Adsorbed layer on the square lattice, with V₁, V₂, V₃, V₄ and V₅

The infinite square lattice consists of the integer points (x, y), with metric R² = x² + y². Each site has an occupation n = 0 or 1, and H = Σ V nᵢnⱼ, counting each pair once, with couplings labelled by symmetry class. The particles model adatoms on the hollow sites of an fcc(100) face, ignoring any lower symmetry of the substrate.

class | R² | example | pairs per site
1 | 1 | (0,0) to (1,0) | 2
2 | 2 | (0,0) to (1,1) | 2
3 | 4 | (0,0) to (2,0) | 2
4 | 5 | (0,0) to (2,1) | 4
5 | 8 | (0,0) to (2,2) | 2

Bound the least energy per site E₀ at each coverage θ from 0 to 1/2, for (V₁, V₂, V₃, V₄, V₅) = (12, −10, 7, 3, 1), (6, 6, 1, 5, −2), (3, 1, 1, 1, −1) and (5, 3, 1, −1, 1).

With spatial averages θ = ⟨n⟩ and P = ⟨nᵢnⱼ⟩, the energy per site is E = 2V₁P₁ + 2V₂P₂ + 2V₃P₃ + 4V₄P₄ + 2V₅P₅. An inequality that holds in every state of a small cluster can be averaged over all the cluster's symmetry images. That makes it a linear constraint on these moments in any configuration, periodic or not. Below, a, b, c, … are the values on a cluster's sites, in order, and brackets give the classes of their pairs. Coexisting domains of two structures attain the chord between their points (θ, E). Kanamori's method proves a chord to be E₀ by writing E minus the chord as a sum of nonnegative terms.

For (12, −10, 7, 3, 1), E = 24P₁ − 20P₂ + 14P₃ + 12P₄ + 2P₅. A search of periodic cells suggests these structures, with moments (θ, P₁, P₂, P₃, P₄, P₅):
I: the empty lattice; (0, 0, 0, 0, 0, 0); E = 0
II: particles only where x − y ≡ 0 mod 5 (5-site cell); (1/5, 0, 1/10, 0, 0, 1/10); E = −9/5
III: particles only where x − y ≡ 0 mod 4 (4-site cell); (1/4, 0, 1/8, 0, 0, 1/4); E = −2
IV: particles only where x − y ≡ 0, 2 mod 6 (6-site cell); (1/3, 0, 1/4, 1/6, 0, 1/4); E = −13/6
V: particles only where x + y ≡ 0 mod 2 (2-site √2×√2 cell); (1/2, 0, 1/2, 1/2, 0, 1/2); E = −2

On the right triangle a (0,0), b (2,0), c (1,1) [ac, bc in class 2; ab in 3], the integer N = a+b−c has ⟨N⟩ = θ and ⟨N²⟩ = 3θ − 4P₂ + 2P₃, so N(N−1) ≥ 0 gives L₁ = θ − 2P₂ + P₃ ≥ 0.
On the 4-site cluster a (0,0), b (2,0), c (1,1), d (0,2) [ac, bc, cd in 2; ab, ad in 3; bd in 5], N = a+b−c+d has ⟨N⟩ = 2θ and ⟨N²⟩ = 4θ − 6P₂ + 4P₃ + 2P₅, so N(N−1) ≥ 0 gives L₂ = θ − 3P₂ + 2P₃ + P₅ ≥ 0.
Chord I–II is exact, as E + 9θ = 7L₁ + 2L₂ + 24P₁ + 3P₃ + 12P₄ ≥ 0.
On a (0,0), b (2,0), c (0,1), d (1,1), e (2,1), f (0,2), g (2,2) [ac, be, cd, cf, de, eg in 1; ad, bd, df, dg in 2; ab, af, bg, ce, fg in 3; ae, bc, cg, ef in 4; ag, bf in 5], N = a+b+c−d+e+f+g has ⟨N⟩ = 5θ and ⟨N²⟩ = 7θ + 4P₁ − 8P₂ + 10P₃ + 8P₄ + 4P₅, so (N−1)(N−2) ≥ 0 gives L₃ = 1 − 4θ + 2P₁ − 4P₂ + 5P₃ + 4P₄ + 2P₅ ≥ 0.
Chord II–III is exact, as E − (−4θ − 1) = 8L₁ + L₃ + 22P₁ + P₃ + 8P₄ ≥ 0.
On a (−1,0), b (0,0), c (1,0), d (0,2) [ab, bc in 1; ac, bd in 3; ad, cd in 4], N = a+b+c+d has ⟨N⟩ = 4θ and ⟨N²⟩ = 4θ + 4P₁ + 4P₃ + 4P₄, so (N−1)(N−2) ≥ 0 gives L₄ = 1 − 4θ + 2P₁ + 2P₃ + 2P₄ ≥ 0.
Chord III–IV is exact, as E − (−2θ − 3/2) = 8L₁ + L₃ + (1/2)L₄ + 21P₁ + 7P₄ ≥ 0.
On a (0,−1), b (0,0), c (1,0), d (2,0), e (0,1), f (2,1) [ab, bc, be, cd, df in 1; ac, ce, cf in 2; ae, bd, ef in 3; ad, bf, de in 4; af in 5], N = a+b−c+d+e+f has ⟨N⟩ = 4θ and ⟨N²⟩ = 6θ + 2P₁ − 6P₂ + 6P₃ + 6P₄ + 2P₅, so (N−1)(N−2) ≥ 0 gives L₅ = 1 − 3θ + P₁ − 3P₂ + 3P₃ + 3P₄ + P₅ ≥ 0.
Chord IV–V is exact, as E − (θ − 5/2) = 7L₁ + (1/2)L₄ + 2L₅ + 21P₁ + 5P₄ ≥ 0.

So at chemical potential μ the ground state has θ = 1/5 for −9 < μ < −4, θ = 1/4 for −4 < μ < −2 and θ = 1/3 for −2 < μ < 1. A linear program at fixed θ also bounds E₀, starting from the range that the one-site moment leaves each term alone (Fréchet's inequalities). The table gives its bound at the θ of II, III, IV and V as larger clusters are admitted, and the worst gap there, relative to the 10 by which V beats a random arrangement with the same θ, which has E = 8.

θ | 1/5 | 1/4 | 1/3 | 1/2 | gap
each term alone (Fréchet) | −4 | −5 | −20/3 | −10 | 80%
plus L on ≤ 3 sites | −2 | −5/2 | −10/3 | −5 | 30%
plus L on ≤ 4 sites | −9/5 | −9/4 | −5/2 | −3 | 10%
plus L on ≤ 6 sites | −9/5 | −9/4 | −13/6 | −2 | 2.5%
plus L on ≤ 7 sites | −9/5 | −2 | −13/6 | −2 | 0

For (6, 6, 1, 5, −2), E = 12P₁ + 12P₂ + 2P₃ + 20P₄ − 4P₅. The candidates are:
I: θ = 0, E = 0
VI: particles only at (0,0), with periods (2,2), (2,−2) (8-site 2√2×2√2 cell); (1/8, 0, 0, 0, 0, 1/8); E = −1/2
VII: particles only at (0,0), with periods (2,0), (0,2) (4-site 2×2 cell); (1/4, 0, 0, 1/4, 0, 1/4); E = −1/2
VIII: particles only at (0,0), (1,1), (1,3), with periods (2,2), (2,−2) (8-site 2√2×2√2 cell); (3/8, 0, 1/4, 1/4, 0, 3/8); E = 2
V: θ = 1/2, E = 5

On (0,0), (2,2) [in class 5], L₆ = ⟨a(1−b)⟩ = θ − P₅ ≥ 0.
Chord I–VI is exact, as E + 4θ = 4L₆ + 12P₁ + 12P₂ + 2P₃ + 20P₄ ≥ 0.
On a (−1,0), b (0,0), c (1,0), d (2,0), e (−1,1), f (0,1), g (1,1), k (2,1), l (0,2) [ab, ae, bc, bf, cd, cg, dk, ef, fg, fl, gk in 1; af, be, bg, cf, ck, dg, el, gl in 2; ac, bd, bl, eg, fk in 3; ag, al, bk, ce, cl, df, kl in 4; dl in 5; ad, ek in a further class 6, with R² = 9; ak, de in a further class 7, with R² = 10], N = a+b+c−d+e+f+g+k+2l has ⟨N⟩ = 8θ and ⟨N²⟩ = 12θ + 16P₁ + 16P₂ + 8P₃ + 16P₄ − 4P₅, so (N−1)(N−2) ≥ 0 gives L₇ = 1 − 6θ + 8P₁ + 8P₂ + 4P₃ + 8P₄ − 2P₅ ≥ 0.
Chord VI–VII is exact, as E + 1/2 = 3L₆ + (1/2)L₇ + 8P₁ + 8P₂ + 16P₄ ≥ 0.
On a (−1,−1), b (0,0), c (1,0), d (0,1) [bc, bd in 1; ab, cd in 2; ac, ad in 4], N = a+b+c+d has ⟨N⟩ = 4θ and ⟨N²⟩ = 4θ + 4P₁ + 4P₂ + 4P₄, so (N−1)(N−2) ≥ 0 gives L₈ = 1 − 4θ + 2P₁ + 2P₂ + 2P₄ ≥ 0.
On the sites of L₇, N = a+b+c−d+e+f+g+k+2l has ⟨N⟩ = 8θ and ⟨N²⟩ = 12θ + 16P₁ + 16P₂ + 8P₃ + 16P₄ − 4P₅, so (N−2)(N−3) ≥ 0 gives L₉ = 3 − 14θ + 8P₁ + 8P₂ + 4P₃ + 8P₄ − 2P₅ ≥ 0.
Chord VII–VIII is exact, as E − (20θ − 11/2) = 3L₆ + 4L₈ + (1/2)L₉ + 8P₄ ≥ 0.
On a (0,0), b (2,0), c (0,1), d (1,2) [ac in 1; cd in 2; ab in 3; ad, bc, bd in 4], N = a+b+c+d has ⟨N⟩ = 4θ and ⟨N²⟩ = 4θ + 2P₁ + 2P₂ + 2P₃ + 6P₄, so (N−1)(N−2) ≥ 0 gives L₁₀ = 1 − 4θ + P₁ + P₂ + P₃ + 3P₄ ≥ 0.
Chord VIII–V is exact, as E − (24θ − 7) = 4L₆ + 5L₈ + 2L₁₀ + 4P₄ ≥ 0.
So θ = 1/8 for −4 < μ < 0, θ = 1/4 for 0 < μ < 20 and θ = 3/8 for 20 < μ < 24. At θ = 1/2 the linear program's bound, with Fréchet's inequalities always kept, drops from 5 to 4 without L₈ and 9/2 without L₁₀. No other single L matters there.

For (3, 1, 1, 1, −1), E = 6P₁ + 2P₂ + 2P₃ + 4P₄ − 2P₅. The candidates are:
I: θ = 0, E = 0
VI: θ = 1/8, E = −1/4
III: θ = 1/4, E = −1/4
VIII: θ = 3/8, E = 1/4
V: θ = 1/2, E = 1

Chord I–VI is exact, as E + 2θ = 2L₆ + 6P₁ + 2P₂ + 2P₃ + 4P₄ ≥ 0.
Chord VI–III is exact, as E + 1/4 = (3/2)L₆ + (1/4)L₇ + 4P₁ + P₃ + 2P₄ ≥ 0.
Chord III–VIII is exact, as E − (4θ − 5/4) = (1/2)L₄ + (3/2)L₆ + (1/4)L₉ + 3P₁ + P₄ ≥ 0.
Chord VIII–V is exact, as E − (6θ − 2) = L₄ + 2L₆ + L₈ + 2P₁ ≥ 0.
So θ = 1/8 for −2 < μ < 0, θ = 1/4 for 0 < μ < 4 and θ = 3/8 for 4 < μ < 6. At θ = 1/2 the linear program's bound drops from 1 to 3/4 without L₄ and 5/6 without L₈. No other single L matters there.

For (5, 3, 1, −1, 1), E = 10P₁ + 6P₂ + 2P₃ − 4P₄ + 2P₅. The candidates are:
I: θ = 0, E = 0
IX: particles only where 2x − y ≡ 0 mod 5 (5-site √5×√5 cell); (1/5, 0, 0, 0, 1/10, 0); E = −2/5
X: particles only where 2x + y ≡ 0 mod 4 (4-site cell); (1/4, 0, 0, 1/8, 1/8, 0); E = −1/4
XI: particles only where 2x − y ≡ 0, 1, 5 mod 9 (9-site cell); (1/3, 1/18, 1/18, 1/9, 7/36, 0); E = 1/3
XII: particles only where 2x + y ≡ 0, 1 mod 4 (4-site cell); (1/2, 1/8, 1/4, 1/4, 3/8, 0); E = 7/4

On (0,0), (2,0), (1,2) [ab in 3; ac, bc in 4], (a+b−c)(a+b−c−1) ≥ 0 gives L₁₁ = θ + P₃ − 2P₄ ≥ 0.
Chord I–IX is exact, as E + 2θ = 2L₁₁ + 10P₁ + 6P₂ + 2P₅ ≥ 0.
On the centred square a (0,−1), b (−1,0), c (0,0), d (1,0), e (0,1) [ac, bc, cd, ce in 1; ab, ad, be, de in 2; ae, bd in 3], N = a+b+c+d+e has ⟨N⟩ = 5θ and ⟨N²⟩ = 5θ + 8P₁ + 8P₂ + 4P₃, so (N−1)(N−2) ≥ 0 gives L₁₂ = 1 − 5θ + 4P₁ + 4P₂ + 2P₃ ≥ 0.
On a (0,−1), b (1,−1), c (−1,0), d (0,0), e (1,0), f (2,0), g (0,1), k (1,1), add these lines, whose means follow the arrows:
  −(d + e) → −2θ
  ad + be + cd + de + dg + ef + ek → 7P₁
  ac + bf + cg + fk → 4P₂
  ag + bk → 2P₃
  −(af + ak + bc + bg + ck + fg) → −6P₄
Over 2⁸ states the least sum is −1, so L₁₃ = 1 − 2θ + 7P₁ + 4P₂ + 2P₃ − 6P₄ ≥ 0.
Chord IX–X is exact, as E − (3θ − 1) = (1/3)L₁₂ + (2/3)L₁₃ + 4P₁ + 2P₂ + 2P₅ ≥ 0.
On the square a (0,0), b (1,0), c (0,1), d (1,1) [ab, ac, bd, cd in 1; ad, bc in 2], N = a+b+c+d has ⟨N⟩ = 4θ and ⟨N²⟩ = 4θ + 8P₁ + 4P₂, so (N−1)(N−2) ≥ 0 gives L₁₄ = 1 − 4θ + 4P₁ + 2P₂ ≥ 0.
Chord X–XI is exact, as E − (7θ − 2) = (1/3)L₁₂ + (2/3)L₁₃ + L₁₄ + 2P₅ ≥ 0.
On a (0,0), b (1,0), c (2,0), d (0,1), e (1,1), f (2,1), g (0,2), k (1,2), l (2,2), add:
  −e → −θ
  be + de + ef + ek → 4P₁
  bd + bf + dk + fk → 4P₂
  ac + ag + cl + gl → 4P₃
  −(af + ak + bg + bl + cd + ck + dl + fg) → −8P₄
  al + cg → 2P₅
Over 2⁹ states the least sum is −1, so L₁₅ = 1 − θ + 4P₁ + 4P₂ + 4P₃ − 8P₄ + 2P₅ ≥ 0.
Chord XI–XII is exact, as E − ((17/2)θ − 5/2) = 2L₁₄ + (1/2)L₁₅ + P₅ ≥ 0.
So θ = 1/5 for −2 < μ < 3, θ = 1/4 for 3 < μ < 7 and θ = 1/3 for 7 < μ < 17/2. At θ = 1/2 the linear program's bound drops from 7/4 to 1 without L₁₄ and 3/2 without L₁₅. No other single L matters there.

The searches whose results were kept took 0.4 s, with candidate clusters and inequalities already listed.